Closed walks for free fermions on a graph of six sites and seven bonds

Each site has one fermion mode, and the number of particles is free. Enclose the lowest eigenvalue E₀ of
  (a) H = (−c₁†c₂ − 2c₁†c₃ − c₂†c₃ − 2c₂†c₄ − 2c₃†c₅ − c₄†c₅ − 2c₄†c₆ + h.c.)
  (b) H = (−c₁†c₂ − c₁†c₃ − c₂†c₃ − c₂†c₄ − c₃†c₅ − c₄†c₅ − c₄†c₆ + h.c.)
  (c) H = (−2c₁†c₂ + c₁†c₃ − 2c₂†c₃ + c₂†c₄ − 2c₃†c₅ − 2c₄†c₅ − c₄†c₆ + h.c.)

Bounds, including intermediate ones, are rounded outwards (lower ones down, upper ones up). Percentages come from the rounded numbers as printed.

(a) Let T be the one-particle matrix. Filling its negative levels gives E₀ = (tr T − S)/2, with S = tr |T|. S is bounded through the traces of powers of T, which are sums over closed walks. Here tr T = 0. Applied to each site's unit vector, T, T² and T³ give
  site 1: (0, −1, −2, 0, 0, 0), (5, 2, 1, 2, 4, 0), (−4, −10, −20, −8, −4, −4)
  site 2: (−1, 0, −1, −2, 0, 0), (2, 6, 2, 0, 4, 4), (−10, −4, −18, −24, −4, 0)
  site 3: (−2, −1, 0, 0, −2, 0), (1, 2, 9, 4, 0, 0), (−20, −18, −4, −4, −22, −8)
  site 4: (0, −2, 0, 0, −1, −2), (2, 0, 4, 9, 0, 0), (−8, −24, −4, 0, −17, −18)
  site 5: (0, 0, −2, −1, 0, 0), (4, 4, 0, 0, 5, 2), (−4, −4, −22, −17, 0, 0)
  site 6: (0, 0, 0, −2, 0, 0), (0, 4, 0, 0, 2, 4), (−4, 0, −8, −18, 0, 0)
Their squared norms add up to tr T² = 5 + 6 + 9 + 9 + 5 + 4 = 38, tr T⁴ = 50 + 76 + 102 + 101 + 61 + 36 = 426 and tr T⁶ = 612 + 1032 + 1304 + 1269 + 805 + 404 = 5426. By Hölder's inequality, √((tr T²)³/tr T⁴) ≤ S ≤ √(n tr T²) for n sites. That is √(38³/426) ≤ S ≤ √(6·38), or 11.3493 ≤ S ≤ 15.0997.

By the rows' sums of absolute values, every level has a size x between 0 and 5. Sum over the levels a polynomial that is nonnegative there, and whose only odd power is x:
  (x − 2)²(5 − x)(x + 9) = −x⁴ + 57x² − 196x + 180, so S ≤ (−426 + 57·38 + 180·6)/196 = 705/49 ≤ 14.3878
  (x² − 5x + 5)²(x² + 10x + 30) = x⁶ − 35x⁴ + 575x² − 1250x + 750, so S ≤ (5426 − 35·426 + 575·38 + 750·6)/1250 = 13.4928
  x(x − 3)²(5 − x)(11x² + 121x + 384) = −11x⁶ + 518x⁴ − 9531x² + 17280x, so S ≥ (11·5426 − 518·426 + 9531·38)/17280 ≥ 11.6432
Finally, E₀ = −S/2.

Hence −6.7464 ≤ E₀ ≤ −5.8216, a gap of 16% of the upper bound's depth below the spectrum's mean (at 0). Numerically (uncertified) E₀ ≈ −6.4366, so the upper bound has 67% of the slack.

(b) Here tr T = 0. Applied to each site's unit vector, T, T² and T³ give
  site 1: (0, −1, −1, 0, 0, 0), (2, 1, 1, 1, 1, 0), (−2, −4, −4, −2, −2, −1)
  site 2: (−1, 0, −1, −1, 0, 0), (1, 3, 1, 0, 2, 1), (−4, −2, −6, −6, −1, 0)
  site 3: (−1, −1, 0, 0, −1, 0), (1, 1, 3, 2, 0, 0), (−4, −6, −2, −1, −5, −2)
  site 4: (0, −1, 0, 0, −1, −1), (1, 0, 2, 3, 0, 0), (−2, −6, −1, 0, −5, −3)
  site 5: (0, 0, −1, −1, 0, 0), (1, 2, 0, 0, 2, 1), (−2, −1, −5, −5, 0, 0)
  site 6: (0, 0, 0, −1, 0, 0), (0, 1, 0, 0, 1, 1), (−1, 0, −2, −3, 0, 0)
So tr T² = 2 + 3 + 3 + 3 + 2 + 1 = 14, tr T⁴ = 8 + 16 + 15 + 14 + 10 + 3 = 66 and tr T⁶ = 45 + 93 + 86 + 75 + 55 + 14 = 368. By Hölder's inequality, √(14³/66) ≤ S ≤ √(6·14), or 6.4479 ≤ S ≤ 9.1652.

Now x ≤ 3:
  (x − 1)²(3 − x)(x + 5) = −x⁴ + 18x² − 32x + 15, so S ≤ (−66 + 18·14 + 15·6)/32 = 69/8 = 8.625
  (2x² − 7x + 5)²(4x² + 28x + 59) = 16x⁶ − 272x⁴ + 2211x² − 3430x + 1475, so S ≤ (16·368 − 272·66 + 2211·14 + 1475·6)/3430 = 2774/343 ≤ 8.0875
  x(x − 2)²(3 − x)(7x² + 49x + 100) = −7x⁶ + 131x⁴ − 1012x² + 1200x, so S ≥ (7·368 − 131·66 + 1012·14)/1200 = 4049/600 ≥ 6.7483
Finally, E₀ = −S/2.

Hence −4.0438 ≤ E₀ ≤ −3.3741, a gap of 20% of the upper bound's depth below the spectrum's mean (at 0). Numerically E₀ ≈ −3.8831, so the upper bound has 76% of the slack.

(c) Here tr T = 0. Applied to each site's unit vector, T, T² and T³ give
  site 1: (0, −2, 1, 0, 0, 0), (5, −2, 4, −2, −2, 0), (8, −20, 13, 2, −4, 2)
  site 2: (−2, 0, −2, 1, 0, 0), (−2, 9, −2, 0, 2, −1), (−20, 8, −24, 6, 4, 0)
  site 3: (1, −2, 0, 0, −2, 0), (4, −2, 9, 2, 0, 0), (13, −24, 8, −2, −22, −2)
  site 4: (0, 1, 0, 0, −2, −1), (−2, 0, 2, 6, 0, 0), (2, 6, −2, 0, −16, −6)
  site 5: (0, 0, −2, −2, 0, 0), (−2, 2, 0, 0, 8, 2), (−4, 4, −22, −16, 0, 0)
  site 6: (0, 0, 0, −1, 0, 0), (0, −1, 0, 0, 2, 1), (2, 0, −2, −6, 0, 0)
So tr T² = 5 + 9 + 9 + 6 + 8 + 1 = 38, tr T⁴ = 53 + 94 + 105 + 44 + 76 + 6 = 378 and tr T⁶ = 657 + 1092 + 1301 + 336 + 772 + 44 = 4202. By Hölder's inequality, √(38³/378) ≤ S ≤ √(6·38), or 12.0484 ≤ S ≤ 15.0997.

Now x ≤ 5:
  (2x − 5)²(5 − x)(x + 10) = −4x⁴ + 275x² − 1125x + 1250, so S ≤ (−4·378 + 275·38 + 1250·6)/1125 ≤ 14.6116
  (x² − 5x + 5)²(x² + 10x + 30) = x⁶ − 35x⁴ + 575x² − 1250x + 750, so S ≤ (4202 − 35·378 + 575·38 + 750·6)/1250 = 13.8576
  x(x − 3)²(5 − x)(11x² + 121x + 384) = −11x⁶ + 518x⁴ − 9531x² + 17280x, so S ≥ (11·4202 − 518·378 + 9531·38)/17280 ≥ 12.3030
Finally, E₀ = −S/2.

Hence −6.9288 ≤ E₀ ≤ −6.1515, a gap of 13% of the upper bound's depth below the spectrum's mean (at 0). Numerically E₀ ≈ −6.5985, so the upper bound has 58% of the slack.